The spectral gap from a supersymmetric partner

(a) On the line let W = (1/4) tanh³x + (3/4) tanh²x + 3 tanh x and H₋ = −d²/dx² + W² − W′. Its gap Δ is the slowest relaxation rate of the diffusion dX = −2W(X)dt + √2·dB. Bound Δ.
(b) As in (a), with W = (1/4) tanh³x + tanh²x + 3 tanh x.

Bounds are rounded outwards (lower ones down, upper ones up). Percentages come from the rounded numbers as printed.

(a) With Q = d/dx + W, H₋ = Q†Q annihilates the normalizable exp(−∫W). QQ† has the same spectrum without that zero, so Δ is the lowest level of H = QQ† = −d²/dx² + V, with V = W² + W′. Put t = tanh x ∈ (−1, 1), so that t′ = 1 − t² and V = t⁶/16 + 3t⁵/8 + 21t⁴/16 + 3t³ + 27t²/4 + 3t/2 + 3, which tends to 25/4 on the left and 16 on the right.

The Bakry–Émery bound Δ ≥ inf 2W′ says nothing, as 2W′ = −3t⁴/2 − 3t³ − 9t²/2 + 3t + 6 gets down to 0.

For real w(x), integrating ‖ψ′ + wψ‖² by parts gives H = A†A + U, with A = d/dx + w and U = V + w′ − w². As A†A ≥ 0, Δ ≥ inf U, and a number lies under U if the difference can be written with no negative term.

With w = at, U = t⁶/16 + 3t⁵/8 + 21t⁴/16 + 3t³ + (−a² − a + 27/4)t² + 3t/2 + a + 3, and inf U is largest near a = 1.43. For w = 4t/3,
  w′ = 4/3 − 4t²/3 and w² = 16t²/9
  U = t⁶/16 + 3t⁵/8 + 21t⁴/16 + 3t³ + 131t²/36 + 3t/2 + 13/3
  U − 62/15 = (1/16)t⁴(t + 3)² + (t + 1/3)²(t + 1)(3t/4 + 7/4) + (5/36)(t + 1/5)² ≥ 0
so Δ ≥ 62/15 > 4.133.

With w = bt + a, U = t⁶/16 + 3t⁵/8 + 21t⁴/16 + 3t³ + (−b² − b + 27/4)t² + (3/2 − 2ab)t − a² + b + 3, and inf U is largest near a = 0.452 and b = 1.76. For w = 7t/4 + 7/16,
  w′ = 7/4 − 7t²/4 and w² = 49t²/16 + 49t/32 + 49/256
  U = t⁶/16 + 3t⁵/8 + 21t⁴/16 + 3t³ + 31t²/16 − t/32 + 1167/256
  U − 181/40 = (t + 1)[(1/32)(t − 1)² + t²(t + 1)[(1/16)(t + 2)² + 1/2] + 39t²/32] + 3/1280 ≥ 0
so Δ ≥ 181/40 = 4.525.

No orthogonality is needed for an upper bound on the partner. Take ψ = φ = e^(−2x/3) sech²x, so that ψ′/φ = −2t − 2/3. Averaging over the normalized φ², (n + 4)⟨tⁿ⁺¹⟩ = n⟨tⁿ⁻¹⟩ − (4/3)⟨tⁿ⟩, so ⟨t⟩ = −1/3, ⟨t²⟩ = 13/45, ⟨t³⟩ = −71/405, ⟨t⁴⟩ = 191/1215, ⟨t⁵⟩ = −83/729 and ⟨t⁶⟩ = 2051/19683. Then
  kinetic = ⟨4t² + 8t/3 + 4/9⟩ = 52/45 − 8/9 + 4/9 = 32/45
  potential = ⟨t⁶/16 + 3t⁵/8 + 21t⁴/16 + 3t³ + 27t²/4 + 3t/2 + 3⟩ = 2051/314928 − 83/1944 + 1337/6480 − 71/135 + 39/20 − 1/2 + 3 = 161173/39366
and Δ ≤ 32/45 + 161173/39366 < 4.806.

So 4.525 ≤ Δ ≤ 4.806, a gap of 5.9% of Δ itself. Numerically (uncertified) Δ ≈ 4.7980. On the same scale the lower bounds 4.133 and 4.525 miss it by 14% and 5.7%, and the upper by 0.17%.

(b) Put t = tanh x ∈ (−1, 1), so that t′ = 1 − t² and V = t⁶/16 + t⁵/2 + 7t⁴/4 + 4t³ + 27t²/4 + 2t + 3, which tends to 81/16 on the left and 289/16 on the right.

The Bakry–Émery bound Δ ≥ inf 2W′ says nothing, as 2W′ = −3t⁴/2 − 4t³ − 9t²/2 + 4t + 6 gets down to 0.

With w = at, U = t⁶/16 + t⁵/2 + 7t⁴/4 + 4t³ + (−a² − a + 27/4)t² + 2t + a + 3, and inf U is largest near a = 1.12. For w = t,
  w′ = 1 − t² and w² = t²
  U = t⁶/16 + t⁵/2 + 7t⁴/4 + 4t³ + 19t²/4 + 2t + 4
  U − 5437/1458 = (t + 1/3)²[(t + 1)[(t + 1)[(1/16)(t + 8/3)² + 19/72] + 67/54] + 235/648] + (41/144)(t + 2/9)² ≥ 0
so Δ ≥ 5437/1458 > 3.7290.

With w = bt + a, U = t⁶/16 + t⁵/2 + 7t⁴/4 + 4t³ + (−b² − b + 27/4)t² + (2 − 2ab)t − a² + b + 3, and inf U is largest near a = 0.584 and b = 1.52. For w = 25t/16 + 5/8,
  w′ = 25/16 − 25t²/16 and w² = 625t²/256 + 125t/64 + 25/64
  U = t⁶/16 + t⁵/2 + 7t⁴/4 + 4t³ + 703t²/256 + 3t/64 + 267/64
  U − 104/25 = (225/4864)(t + 38/75)² + t²(t + 1)[(t + 1)[(1/16)(t + 3)² + 3/8] + 7/4] + 15t²/1216 ≥ 0
so Δ ≥ 104/25 = 4.16.

Take ψ = (1 + t/4)φ with φ = e^(−x) (sech x)^(7/4), so that ψ′/φ = −11t²/16 − 2t − 3/4. Averaging over the normalized φ², (n + 7/2)⟨tⁿ⁺¹⟩ = n⟨tⁿ⁻¹⟩ − 2⟨tⁿ⟩, so ⟨t⟩ = −4/7, ⟨t²⟩ = 10/21, ⟨t³⟩ = −8/21, ⟨t⁴⟩ = 92/273, ⟨t⁵⟩ = −80/273, ⟨t⁶⟩ = 1240/4641, ⟨t⁷⟩ = −160/663 and ⟨t⁸⟩ = 80/357. Then
  norm = ⟨t²/16 + t/2 + 1⟩ = 5/168 − 2/7 + 1 = 125/168
  kinetic = ⟨121t⁴/256 + 11t³/4 + 161t²/32 + 3t + 9/16⟩ = 2783/17472 − 22/21 + 115/48 − 12/7 + 9/16 = 6215/17472
  potential = ⟨t⁸/256 + t⁷/16 + 27t⁶/64 + 13t⁵/8 + 267t⁴/64 + 15t³/2 + 127t²/16 + 7t/2 + 3⟩ = 5/5712 − 10/663 + 1395/12376 − 10/21 + 2047/1456 − 20/7 + 635/168 − 2 + 3 = 109559/37128
and Δ ≤ (6215/17472 + 109559/37128)/(125/168) < 4.4441.

So 4.1600 ≤ Δ ≤ 4.4441, a gap of 6.4% of Δ itself. Numerically (uncertified) Δ ≈ 4.43585. On the same scale the lower bounds 3.7290 and 4.1600 miss it by 16% and 6.2%, and the upper by 0.19%.